The octupole polarizability of a Coulomb well with a repulsive 1/r² core, in three dimensions

One particle moves in the 3D continuum with H = −½∇² + V and V = 3/(8r²) − 3/(2r). The positive function ψ = r^(1/2) exp(−r) solves Hψ = Eψ with E = −1/2, and so is the ground state. For W = r³ P₃(cos θ), bound α = 2⟨Wψ|(H − E)⁻¹|Wψ⟩/⟨ψ|ψ⟩ from both sides, using only averages in ψ. Bounds are rounded outwards. Widths are taken from the printed bounds; other table entries, intermediate steps and diagnostics use unrounded values.

As an exception, percentages come from the printed numbers.

The density ψ² has ⟨r⁴⟩ = 105/2, ⟨r⁵⟩ = 210, ⟨r⁶⟩ = 945, ⟨r⁷⟩ = 4725 and ⟨r⁸⟩ = 51975/2. With u = rψ′/ψ, ⟨u²r⁴⟩ = 5985/8, ⟨u²r⁵⟩ = 7665/2 and ⟨u²r⁶⟩ = 85995/4, and by parts ⟨2urᵏ⟩ = −(k + 3)⟨rᵏ⟩. The angular factor Y = P₃(cos θ) has mean square 1/7, and −r²∇²Y = 12Y.

For a trial response Fψ, the energy above E is ½⟨|∇F|²⟩, so Hylleraas's principle reads α ≥ ⟨4FW − |∇F|²⟩. With F = f(r)Y this is (1/7)⟨4fr³ − f′² − 12f²/r²⟩. The best multiple of r³ gives Kirkwood's α ≥ (1/7)×1890²/(2205/2) = 3240/7 ≈ 462.8. Adding r⁴ gives the matrix [2205/2, 5040; 5040, 26460] and source v = (1890, 9450), so f = 12r³/19 + 9r⁴/38 and α ≥ (1/7)×(65205/19) = 9315/19 ≈ 490.26.

From above, take any flow J that carries the induced charge, −∇·(ψ²J) = 2ψ²W. Then ⟨4FW − |∇F|²⟩ = ⟨|J|² − |J − ∇F|²⟩, so α ≤ ⟨|J|²⟩ (Thomson's principle), with no need for a gap. For J = aY r̂ + br∇Y, any a(r) fixes 12b = 2r⁴ + ra′ + (2 + 2u)a, and α ≤ (1/7)⟨a² + 12b²⟩. A purely angular flow gives α ≤ (1/21)⟨r⁸⟩ = 2475/2 ≈ 1238. For a = cr², the bound is (1/84)[103950 − 2×9450c + Bc²], with B = 4×(5985/8) − 28×(105/2) = 3045/2. At c = 180/29 it is α ≤ 31275/58 ≈ 539.3. Two terms have B = [3045/2, 6930; 6930, 35910] and the source 5v, so a = 120r²/67 + 65r³/67 and α ≤ 32850/67 ≈ 490.30.

With n terms on each side (powers 3, 4, 2, 5, … in f, and one lower in a):
n | ms | α ≥ | α ≤ | width/α
1 | 0.6 | 462 | 540 | 16%
2 | 2 | 490.263 | 490.299 | 0.0073%
3 | 3 | 490.28571 | 490.28604 | 6.7×10⁻⁵%
4 | 5 | 490.285875 | 490.285971 | 2.0×10⁻⁵%
6 | 13 | 490.285932 | 490.285947 | 3.1×10⁻⁶%

Before rounding, the width is exactly ⟨|J − ∇F|²⟩. The flow accounts for 64% of it at n = 1 and 36% at n = 2. Kirkwood's value, 3240/7, is 5.6% too low. Read backwards with the last row, Unsöld's α ≤ 2⟨W²⟩/Δ limits the gap Δ from E to this channel's spectrum to at most 0.5507, which says less than the continuum's threshold, 1/2 above E.